Which of these steps are valid? Checking proposed lower bounds for the ³P energy of Zr³²⁺

In Zr³²⁺, N = 8 electrons move around a fixed nucleus of charge Z = 40. In atomic units their nonrelativistic Hamiltonian is H = Σ h_i + Σ 1/r_ij, with h = −½∇² − Z/r and the second sum over the 28 pairs. We bound E, the lowest energy with total spin S = 1, orbital angular momentum L = 1 and even parity, in the continuum and not just in a basis set. H conserves those and the z components of S and L, so we fix them all. States and levels of H always mean those of this sector. Working is shown rounded, but the final bounds have been verified in interval arithmetic from the exact integrals. Bounds on E are rounded outwards, and other bounds may be too. Some working uses unrounded values, so its last digits may not match, and a number printed as zero may only be small.

Shells and pairs
The levels of h are −Z²/2n², which is −800 for the K shell (1s) and −200 for the L shell (2s and 2p). Call everything orthogonal to them external, or X. There h ≥ −Z²/18 = −88.9. The lowest occupation of the shells is K²L⁶, with a one-electron energy of −(7/4)Z² = −2800. Its only ³P term comes from the configuration 1s² 2s² 2p⁴. Call it Φ. Here are the hydrogenic pair states, with the mean number of pairs that Φ has in each.
pair | number | ⟨r₁₂⟩ | ⟨1/r₁₂⟩
1s² ¹S | 1 | 0.05469 | 25.00
1s2s ¹S | 1 | 0.1543 | 9.273
1s2s ³S | 3 | 0.1565 | 7.517
1s2p ¹P° | 2 | 0.1277 | 10.39
1s2p ³P° | 6 | 0.1345 | 9.029
2s² ¹S | 1 | 0.2116 | 6.016
2s2p ¹P° | 2 | 0.1682 | 7.656
2s2p ³P° | 6 | 0.2227 | 5.312
2p² ¹S | 1/3 | 0.1708 | 8.672
2p² ³P | 4 | 0.1805 | 6.562
2p² ¹D | 5/3 | 0.1766 | 7.406
The pairs 2s² ¹S and 2p² ¹S have the same symmetry. The element between them is 0.04719 for r₁₂.

The upper bound
Summed over the pairs, the repulsion is 25.00 + 9.273 + 3·7.517 + 2·10.39 + 6·9.029 + 6.016 + 2·7.656 + 6·5.312 + (1/3)·8.672 + 4·6.562 + (5/3)·7.406 = 226.5, so the hydrogenic state has the energy −2573.5. With Z − q in place of Z in its orbitals, it has −(7/4)(Z² − q²) + 5.662(Z − q). That is least at q = 1.62, and gives E ≤ −2578.1. Hydrogenic orbitals with the separate charges 39.6 for 1s, 38.1 for 2s and 36.7 for 2p, made orthogonal in order of n, give E ≤ −2580.6.

A valid lower bound to start from
Bazley's inequality says that 1/r₁₂ ≥ Π(Π r₁₂ Π)⁻¹Π for any projector Π on pair states. For each pair we may choose Π according to where the other electrons are, since that commutes with everything that acts on the pair. Take Π to project on the KK, KL or LL pair states, whichever makes the number of K electrons 2. The resulting Hamiltonian conserves the occupation of the shells. With two K electrons, each pair within the K and L shells keeps a repulsion of 1/⟨r₁₂⟩. The exception is 2s² ¹S with 2p² ¹S, whose 2 × 2 matrix has to be inverted. That gives them 5.036 and 6.239, with −1.391 between them. All other pairs keep nothing.

Φ keeps a repulsion of 18.29 + 6.482 + 3·6.388 + 2·7.830 + 6·7.433 + 5.036 + 2·5.947 + 6·4.491 + (1/3)·6.239 + 4·5.541 + (5/3)·5.662 = 181.7, which gives an energy of −2618.3. Each other occupation that occurs in the sector has a floor under its energy.
occupation | one-electron energy ≥ | lowest term | repulsion kept | floor
K²L⁵X | −2688.9 | 1s² 2s² 2p³ ⁴S° | 139.9 | −2549.0
K²L⁴X² | −2577.8 | 1s² 2s² 2p² with 1s² 2p⁴ ³P | 104.0 | −2473.8
Of the remaining occupations that symmetry doesn't rule out, K²L³X³ has the lowest floor, −2393.1.
So −2618.3 ≤ E ≤ −2580.6. Here, as exercises, are some proposals for other steps that a proof might take. We set them knowing the answers, and any of them may be wrong on purpose. An operator inequality has to hold in every state, so one test function can refute it, but only an argument can confirm it.

Proposal 1
Pay for the singularity with Hardy's inequality. For triplet pairs such as 2s2p ³P°, use −½∇₁² − ½∇₂² ≥ 4/r₁₂².
Check: The pair's kinetic energy is that of its centre of mass, which can be as small as we like, plus −∇² in the relative position. A triplet's relative motion has odd angular momentum, at least l = 1. Writing its radial function as y(log r)/√r turns ⟨−∇² − c/r²⟩ into ∫[y′² + ((l + ½)² − c)y²], and y can vary as slowly as we like. So the limit is c = 2.25, and the step is false. That pair state alone wouldn't have told us, as its two sides are 400 and 145.

Proposal 2
Keep part of the repulsion in all the other pair states too. With ψ = 1s² ¹S, V = 1/r₁₂ and Q = 1 − |ψ⟩⟨ψ|, use V ≥ 5.7|ψ⟩⟨ψ| + 0.6QVQ.
Check: Bazley's loss Δ = 25.00 − 1/0.05469 = 6.71 is a Schur complement: it is what the coupling QVψ costs when all of QVQ is there to resist it. With only 0.4 of QVQ left, the cost is Δ/0.4 = 16.8, and it is reached by f = [1 + c(r₁₂ − ⟨r₁₂⟩)]ψ with c = 1/(0.4⟨r₁₂⟩) = 45.7. So ψ can keep up to 8.214, and the step is valid.

Proposal 3
Carry our bound over to the same term of Ge²⁴⁺ by scaling, which gives −2618.3·(32/40)² = −1675.8.
Check: With lengths in units of 1/Z, H/Z² is a fixed one-electron operator plus 1/Z times the repulsion. So E/Z² can only fall as Z rises, and a lower bound on it carries over to smaller charges only. A trial state for Ge²⁴⁺, with the charges 31.6 for 1s, 30.1 for 2s and 28.7 for 2p, made orthogonal in order of n, has the energy −1618.0. So the step is valid, and leaves a window of 57.7.

Proposal 4
Use Onsager's inequality, Σ 1/r_ij ≥ Σ (w∗σ)(r_i) − ½∫σ(w∗σ) − Nw(0)/2 for any charge σ, with w(r) = (1 − exp(−r²/0.062²))/r.
Check: This w is at most 1/r. The argument also needs the w-energy of the electrons minus σ to be nonnegative, so the Fourier transform of w must be nonnegative. That would make w largest at 0. But w(0) = 0, and two opposite unit charges a distance 0.062 apart have the energy w(0) − w(0.062) = −10.2. So the argument is false.

Proposal 5
For ψ = 2s2p ¹P°, raise Bazley's inequality to the power 2, which gives 1/r₁₂² ≥ |ψ⟩⟨ψ|/⟨r₁₂⟩².
Check: Powers above 1 needn't preserve an inequality between operators that don't commute. Test it on f = r₁₂²ψ. The left side is ⟨r₁₂²⟩ = 0.0338, and the right side is 0.0338²/0.168² = 0.0403. So the step is false. The largest valid coefficient is 1/⟨r₁₂²⟩ = 29.6.

Proposal 6
For the pair state ψ = 2p² ¹D, use 1/r₁₂ ≥ w|ψ⟩⟨ψ| with w = ⟨r₁₂⟩/⟨r₁₂²⟩.
Check: Here w = 0.1766/0.03750 = 4.71. The sharpest test is the function f = r₁₂ψ, for which the left side is ⟨f|1/r₁₂|f⟩ = ⟨r₁₂⟩ = 0.177 and the right side is w⟨r₁₂⟩² = 0.147. So the step is valid, and follows from Bazley's inequality, which keeps 1/0.1766 = 5.66.